Ground-state bootstrap of two planar rotors with nematic coupling

The angles φⱼ have period 2π, and nⱼ = −i ∂/∂φⱼ has no cut-off. H = n₁² + n₂² + V, with
  V = −cos φ₁ − cos φ₂ + 0.5 cos(φ₁ − φ₂) − cos(2φ₁ − 2φ₂).
Bound the ground energy E₀ on both sides.

Bounds, including derived ones, are rounded outwards (lower ones down, upper ones up). Gaps and growth factors come from the printed numbers.

The ground state is invariant under (φ₁, φ₂) → (−φ₁, −φ₂) and (φ₁, φ₂) → (φ₂, φ₁). For an angle θ, write i[H, θ] = 2κm with [θ, m] = i, and V′ = i[m, V]. The stationarity of m sin tθ is the recursion 2κt⟨m cos tθ m⟩ = ⟨V′ sin tθ⟩ − ½κt³⟨cos tθ⟩. For instance, at t = 1:
  θ = 2φ₁ − 2φ₂: κ = 8, m = 0.25n₁ − 0.25n₂, V′ = 0.25 sin φ₁ − 0.25 sin φ₂ − 0.25 sin(φ₁ − φ₂) + sin(2φ₁ − 2φ₂)
    ⟨m cos θ m⟩ = (4 − ⟨cos(φ₁ − φ₂)⟩ + ⟨cos(2φ₁ − φ₂)⟩ + ⟨cos(φ₁ − 2φ₂)⟩ − 32⟨cos(2φ₁ − 2φ₂)⟩ − ⟨cos(3φ₁ − 2φ₂)⟩ − ⟨cos(2φ₁ − 3φ₂)⟩ + ⟨cos(3φ₁ − 3φ₂)⟩ − 4⟨cos(4φ₁ − 4φ₂)⟩)/128
  θ = φ₁: κ = 1, m = n₁, V′ = sin φ₁ − 0.5 sin(φ₁ − φ₂) + 2 sin(2φ₁ − 2φ₂)
    ⟨m cos θ m⟩ = 0.25 − 0.25⟨cos φ₁⟩ − 0.125⟨cos φ₂⟩ − 0.25⟨cos 2φ₁⟩ + 0.125⟨cos(2φ₁ − φ₂)⟩ + 0.5⟨cos(φ₁ − 2φ₂)⟩ − 0.5⟨cos(3φ₁ − 2φ₂)⟩
  θ = φ₁ − φ₂: κ = 2, m = 0.5n₁ − 0.5n₂, V′ = 0.5 sin φ₁ − 0.5 sin φ₂ − 0.5 sin(φ₁ − φ₂) + 2 sin(2φ₁ − 2φ₂)
    ⟨m cos θ m⟩ = (−1 + ⟨cos φ₁⟩ + ⟨cos φ₂⟩ − ⟨cos(2φ₁ − φ₂)⟩ − ⟨cos(φ₁ − 2φ₂)⟩ + ⟨cos(2φ₁ − 2φ₂)⟩ − 4⟨cos(3φ₁ − 3φ₂)⟩)/16

For a real periodic F, H is the local energy ε = (H exp F)/exp F plus a positive form in the operators ∂ⱼ − ∂ⱼF. Take
  F = 0.45 cos φ₁ + 0.45 cos φ₂ − 0.07 cos(φ₁ − φ₂) + 0.11 cos(2φ₁ − 2φ₂)
  ∂₁F = −0.45 sin φ₁ + 0.07 sin(φ₁ − φ₂) − 0.22 sin(2φ₁ − 2φ₂)
  ∂₂F = −0.45 sin φ₂ − 0.07 sin(φ₁ − φ₂) + 0.22 sin(2φ₁ − 2φ₂)
  ε = −0.2558 − 0.5185 cos φ₁ − 0.5185 cos φ₂ + 0.10125 cos 2φ₁ + 0.3908 cos(φ₁ − φ₂) + 0.10125 cos 2φ₂ − 0.1305 cos(2φ₁ − φ₂) − 0.1305 cos(φ₁ − 2φ₂) − 0.1151 cos(2φ₁ − 2φ₂) + 0.099 cos(3φ₁ − 2φ₂) + 0.099 cos(2φ₁ − 3φ₂) − 0.0308 cos(3φ₁ − 3φ₂) + 0.0484 cos(4φ₁ − 4φ₂)
A sum of squares proves ε ≥ −1, so E₀ ≥ −1.

At level L, an operator O combines products of up to L of V's exponentials, and of up to L − 1 with one nⱼ. Every state has ⟨O†O⟩ ≥ 0, and the ground state is stationary and has ⟨O†[H, O]⟩ ≥ 0 too. The least and greatest ⟨H⟩ that they allow bound E₀, by exactly checked semidefinite duals. The gap is from the lower bound to the best trial energy, relative to the energy gained from V, −E₀ ≈ 0.675.

L | operators | lower, from ⟨O†O⟩ alone | lower | upper | gap | seconds
1 | 11 | −0.867 | −0.770 | none | 0.14 | 0.1
2 | 45 | −0.6834 | −0.6769 | 0.040 | 0.0026 | 0.4
3 | 109 | −0.67552 | −0.67516608 | −0.172 | 1.0×10⁻⁶ | 4

Trial states give E₀ ≤ −0.613 (a product state) and E₀ ≤ −0.67516538 (all |nⱼ| ≤ 15). The bootstrap's upper bound can't pass about −0.56, the ground energy with n shifted by (0.5, 0.5), whose commutators are the same. With constraints left out at level 2:

restriction | lower | distance from the best trial energy grows by
only multiples of one term's angle | −0.6811 | ×3.4
⟨O†[H, O]⟩ ≥ 0 only at level 1, stationarity kept | −0.6820 | ×3.9
no product of two exponentials | −0.693 | ×10
no new operator uses 2φ₁ − 2φ₂ | −0.6830 | ×4.5
no new operator uses φ₁ − φ₂ | −0.6776 | ×1.4

The constraints bound other means too. The last two columns are uncertified.

mean of | certified at level 2, with ⟨H⟩ ≤ the trial energy | an optimum of ⟨O†O⟩ ≥ 0 at level 1 | product state
cos(2φ₁ − 2φ₂) | [0.1201, 0.1285] | 0.24 | 0.028
cos(φ₁ − φ₂) | [0.210, 0.258] | 0.35 | 0.32
cos φ₁ | [0.520, 0.551] | 0.59 | 0.56
n₁² | [0.191, 0.212] | 0.19 | 0.19
n₁n₂ | [−0.0130, −0.0033] | −0.0057 | 0 within 10⁻⁴

The mean of 0.5 cos(φ₁ − φ₂) is provably positive, so that term is frustrated. O = −sin φ₁ + sin φ₂ + 0.2 sin(φ₁ − φ₂) + 0.1 sin(2φ₁ − 2φ₂) has zero mean, ⟨O[H, O]⟩ ≤ 0.943 and ⟨O²⟩ ≥ 0.779, so E₁ − E₀ ≤ 1.211 (diagonalization gives 1.054). Second-order perturbation theory gives −1.125, which is provably too low.